Moment hierarchy for the spin-1 Heisenberg model on a modulated body-centred cubic lattice, J = (0.4, 1, 0.2, 0.3)

Spins 1 sit on an infinite body-centred cubic lattice with a periodic pattern of couplings. Its 3D cell has four sites (A1 to A4), and A2(1,1,0) is A2 shifted by (1,1,0) cells. Each cell's 16 bonds form four symmetry classes:
class 1, J₁ = 0.4: A1–A4, A2–A3 (making dimers)
class 2, J₂ = 1: A1–A2, A1–A2(1,1,0), A3–A4(0,0,−1), A3–A4(−1,−1,−1) (making chains)
class 3, J₃ = 0.2: A1–A4(−1,−1,0), A2–A3(−1,−1,0) (making dimers)
class 4, J₄ = 0.3: A1–A1(1,0,0), A1–A1(0,1,0), A2–A2(1,0,0), A2–A2(0,1,0), A3–A3(1,0,0), A3–A3(0,1,0), A4–A4(1,0,0), A4–A4(0,1,0) (making sheets)
H = Σ J Sᵢ·Sⱼ counts each bond once, with ħ = 1. Bound the ground-state energy per site, e.

Bounds and proved ranges are rounded outwards (lower ends down, upper ends up), and a tiny safety margin can shift even round values. Gaps and percentages come from the printed numbers.

Let c₁, c₂, c₃, c₄ be the means of ⟨S·S⟩ over each class. Then e = 0.2 c₁ + c₂ + 0.1 c₃ + 0.6 c₄. Squares give a first bound. Their four-spin terms cancel by S×S = iS, and an unbonded pair is given its extreme S·S.
Let S be A1's spin, and L₁ the spin of A4, L₂ the sum over A2, A2(1,1,0), L₃ the spin of A4(−1,−1,0) and L₄ the sum over A1(1,0,0), A1(−1,0,0), A1(0,1,0), A1(0,−1,0). For U = −4.36 S − 0.37 L₁ − L₂ − 0.18 L₃ − 0.27 L₄ + iS×(0.37 L₁ + L₂ + 0.18 L₃ + 0.27 L₄) and V = 4.36 + S·(0.37 L₁ + L₂ + 0.18 L₃ + 0.27 L₄),
  0 ≤ U†·U + V² = 57.0288 + 9.2685 S·L₁ + 23.16 S·L₂ + 4.6116 S·L₃ + 6.8445 S·L₄ + 0.4107 L₁² + 2.22 L₁·L₂ + 0.3996 L₁·L₃ + 0.5994 L₁·L₄ + 3L₂² + 1.08 L₂·L₃ + 1.62 L₂·L₄ + 0.0972 L₃² + 0.2916 L₃·L₄ + 0.2187 L₄².
On average S·L₁ = c₁, S·L₂ = 2c₂, S·L₃ = c₃, S·L₄ = 4c₄, L₁² = 2, L₁·L₂ ≤ 2, L₁·L₃ ≤ 1, L₁·L₄ ≤ 4, L₂² ≤ 6, L₂·L₃ ≤ 2, L₂·L₄ ≤ 8, L₃² = 2, L₃·L₄ ≤ 4 and L₄² ≤ 20, so 9.2685 c₁ + 46.32 c₂ + 4.6116 c₃ + 27.378 c₄ ≥ −103.9422.
Multiplying by 0.02159 gives e ≥ −2.24412 + R, with the remainder R = −0.00011 c₁ − 0.00005 c₂ + 0.00044 c₃ + 0.00891 c₄ (rounded away from zero). Since c₁ ≤ 1, c₂ ≤ 1, c₃ ≥ −2 and c₄ ≥ −2, R ≥ −0.01886. So e ≥ −2.2630.

Any state bounds e from above. These repeat a unit along the given cell vectors, perhaps with commuting or disjoint gates on top, so that interval arithmetic can evaluate them on the infinite lattice.
optimized unit | repeated by | e ≤
eight unentangled spins | (1,1,0) (1,−1,0) (0,0,1) | −1.9 + 10⁻⁶
eight spins with 32 commuting gates exp(−iθSᶻSᶻ), one a bond, in local axes | (1,1,0) (1,−1,0) (0,0,1) | −2.0806
four 6-site clusters | (2,0,0) (1,3,0) (0,0,1) | −2.0275
two 8-site clusters joined by four 3-site gates | (2,0,0) (1,1,−1) (0,2,0) | −2.0691

The matrix ⟨P†Q⟩ over any list of operators is positive semidefinite in every state. A ground state averaged over symmetries keeps its energy, so entries can be equated under translations and 8 point operations, and many vanish or coincide by spin symmetries and time reversal. Optimizing over the remaining entries, or moments, is a semidefinite program, whose dual certificate is verified in interval arithmetic. The list is centred on A1, with 1 included, and reach is the sum of an operator's sites' distances from the centre, in bonds. For example, with A1, A4, A2 as sites 0 to 2, the matrix's real part, summed over components, includes
P \ Q | S₀ | S₁ | S₂ | iS₀×S₁ | iS₀×S₂
S₀ | 2 | c₁ | c₂ | −c₁ | −c₂
S₁ | c₁ | 2 | ⟨S₁·S₂⟩ | c₁ | 0
S₂ | c₂ | ⟨S₁·S₂⟩ | 2 | 0 | c₂
iS₀×S₁ | −c₁ | c₁ | 0 | 4 − c₁ − ⟨(S₀·S₁)²⟩ | 2⟨S₁·S₂⟩ − Re⟨(S₀·S₁)(S₀·S₂)⟩
iS₀×S₂ | −c₂ | 0 | c₂ | 2⟨S₁·S₂⟩ − Re⟨(S₀·S₁)(S₀·S₂)⟩ | 4 − c₂ − ⟨(S₀·S₂)²⟩

rung | operators added (how many) | moments | e ≥ | relative gap to −2.0806 | uncertified c₁, c₂, c₃, c₄ | seconds
1 | Sᵢ to reach 1 (9) | 15 | −3.8001 | 83% | −2.000, −2.000, −2.000, −2.000 | <0.1
2 | Sᵢ·Sⱼ on bonds to reach 1 (8) | 37 | −3.8001 | 83% | −2.000, −2.000, −2.000, −2.000 | <0.1
3 | Sᵢ×Sⱼ on bonds to reach 1 (8) | 37 | −2.4589 | 18% | −1.204, −1.411, −1.114, −1.158 | <0.1
4 | rank-2 SᵢSⱼ on bonds to reach 1 (8) | 37 | −2.4589 | 18% | −1.204, −1.411, −1.114, −1.158 | <0.1
5 | three-spin products to reach 2 (112) | 881 | −2.2352 | 7.4% | −1.012, −1.348, −0.952, −0.983 | 0.5
6 | Sᵢ to reach 2 (35); Sᵢ×Sⱼ on bonds to reach 3 (64); products of spins two steps apart to reach 2 (162) | 4103 | −2.1398 | 2.8% | −1.005, −1.252, −0.943, −0.988 | 18
Rank 2 is the symmetric traceless part of the tensor product, and pairs two steps apart get all three products. Three-spin products live on connected triples, as Sᵢ(Sⱼ·Sₖ) and Sᵢ·(Sⱼ×Sₖ). The levels of a three-arm star require c₁ + 2c₂ ≥ −4, but rungs 1, 2, 3 and 4 have −6.000, −6.000, −4.026 and −4.026. Rung 5 has −3.708.

Starting from rung 5's −2.2352, each group of operators is either dropped or extended by one shell, and the extensions' gains were used to choose rung 6:
operators | e ≥ if dropped | next reach (how many) | moments | e ≥ if extended
Sᵢ | −2.4452 | 2 (35) | 1833 | −2.2082
Sᵢ·Sⱼ on bonds | −2.2781 | 3 (64) | 1402 | −2.2274
Sᵢ×Sⱼ on bonds | −3.3336 | 3 (64) | 1636 | −2.2048
rank-2 SᵢSⱼ on bonds | −2.2352 | 3 (64) | 1870 | −2.2352
products of spins two steps apart | absent | 2 (162) | 2025 | −2.1814
three-spin products | −2.4589 | not run | – | –
Dropping Sᵢ×Sⱼ on bonds costs most, 1.0984 or 710% of that rung's gap. Of the extensions that were run, that of products of spins two steps apart gains most, 0.0538 or 35% of that rung's gap.

Rung 6 raises the −2.2630 worked out above to −2.1398, with a separate certificate that isn't printed. So −2.1398 ≤ e ≤ −2.0806, which is 0.1806 to 0.2398 below the unentangled state's −1.9. Quantum Monte Carlo on 1600 sites at temperature 1/20 gives an uncertified −2.1078 ± 0.0006, 54% of the way from the lower bound to the upper. Minimizing and maximizing a mean under rung 5 and e ≤ −2.0806 bounds it too.
symmetry-averaged mean | rung 6, uncertified | best trial state | proved range
c₁ | −1.005 | −1.006 | −1.479 to −0.318
c₂ | −1.252 | −1.197 | −1.489 to −1.044
c₃ | −0.943 | −0.953 | not run
c₄ | −0.988 | −0.979 | −1.196 to −0.601
S·S on A1–A2(1,0,0) (2 steps) | 0.931 | not run | ≥ 0.476
S·S on A1–A4(−1,0,0) (2 steps) | 0.893 | not run | ≥ 0.053
S·S on A1–A3(1,0,0) (3 steps) | −0.904 | not run | not run
S·S on A1–A3(−1,0,0) (3 steps) | −0.901 | not run | not run
S·S on A1–A3(1,−1,0) (4 steps) | 0.964 | not run | not run

At other values of J₄, rung 5 and a state with commuting gates, its repeating unit and angles chosen afresh for each row, give these bounds, beside the rung's uncertified means:
J₄ | e ≥ | e ≤ | relative gap | c₁ | c₂ | c₃ | c₄ | S·S on A1–A2(1,0,0)
−0.3 | −2.2612 | −2.0583 | 9.9% | −1.07 | −1.38 | −1.02 | 0.94 | −1.13
−0.1 | −1.8936 | −1.7020 | 11% | −1.00 | −1.42 | −0.94 | 0.89 | −1.09
0.1 | −1.8705 | −1.7049 | 9.7% | −0.98 | −1.42 | −0.92 | −0.82 | 0.91
0.5 | −2.6467 | −2.4828 | 6.6% | −1.01 | −1.28 | −0.95 | −1.07 | 0.99
0.7 | −3.0843 | −2.9005 | 6.3% | −0.99 | −1.23 | −0.94 | −1.12 | 1.00
1.1 | −4.0021 | −3.7611 | 6.4% | −0.96 | −1.14 | −0.92 | −1.17 | 1.00